Inner projections for two electrons on a sphere around a magnetic monopole

Two electrons on a sphere that is pierced evenly by four flux quanta have H = ½(π₁² + π₂²) + V, with V = 20/r along the chord r, for unit radius. For a radius of 20 bohr the energy is E/400 hartree. The π are kinetic momenta, every Landau level is kept, and there is no Zeeman term. E is the second level with total angular momentum 0, whose states are spatially symmetric.

Bounds are rounded outwards (lower ones down, upper ones up). Gaps come from the printed numbers.

Write the state as f(r) times the free state in the lowest Landau level. On f, H = 2 + K + V, and means ⟨…⟩ have the weight r⁹ on [0, 2]. Here Krᵏ = ¼k(k + 10) rᵏ − k(k + 8) rᵏ⁻², so Kr = −9/r + (11/4)r and Kr² = −20 + 6r². Its levels are 0, 6, 14, 24, 36, … ⟨Krᵏ⟩ = 0 and ⟨r⟩ = 20/11 give ⟨r⁻¹⟩ = 5/9, ⟨r²⟩ = 10/3, ⟨r³⟩ = 80/13, ⟨r⁴⟩ = 80/7 and ⟨r⁵⟩ = 64/3.

Schwarz's inequality gives V ≥ |g⟩⟨g|/⟨g²/V⟩ for any g. Choosing g = (K − ε)f makes this weaker repulsion solvable: it lifts as many of K's levels above ε as the quadratic form G = ⟨fg⟩ + ⟨g²/V⟩ has negative directions. Try f = 1 − (3/10)r², with Kf = 6 − (9/5)r² and 1/V = r/20:
⟨f²⟩ = ⟨1 − (3/5)r² + (9/100)r⁴⟩ = 1 − 2 + 36/35 = 1/35
⟨rf²⟩ = ⟨r − (3/5)r³ + (9/100)r⁵⟩ = 20/11 − 48/13 + 48/25 = 164/3575.
So G = (41/17875)(ε − 6)² − (1/35)(ε − 6), negative from 6.000 to 18.456. K's next level is 14, so this proves only E − 2 ≥ 14.

At ε = 18.551, two of three levels must be lifted:
f = 1 − 1.1614r + 0.33367r²
g ≈ 10.4526/r − 25.2244 + 18.3513r − 4.18789r² (used unrounded)
⟨fg⟩ ≈ −0.001129
⟨g²/V⟩ ≈ 0.0005260;
f = 1 − 1.7518r + 0.65203r²
g ≈ 15.7662/r − 31.5916 + 27.6802r − 8.18363r² (used unrounded)
⟨fg⟩ ≈ −0.07992022
⟨g²/V⟩ ≈ 0.07991430.
G ≈ [[−0.0006030, 2.48×10⁻⁹], [2.48×10⁻⁹, −0.00000592]] is negative definite, so E − 2 ≥ 18.551. Bazley's projection on 2, 3, 4, 8 and 16 of K's eigenfunctions gives 14.000, 18.576236, 18.576236, 18.57627238 and 18.576273046.

Building f from the first n of 1, r, r², …, with Rayleigh–Ritz in the same, encloses E − 2. Gaps are relative to V's shift of this level, about 12.6.
n | lower | upper | gap | time
3 | 18.551 | 18.618 | 0.53% | 10 ms
4 | 18.57586 | 18.57673 | 0.0069% | 20 ms
6 | 18.57627305007 | 18.57627305008 | 7.9×10⁻¹¹% | 30 ms
So 20.57627305007 ≤ E ≤ 20.57627305008.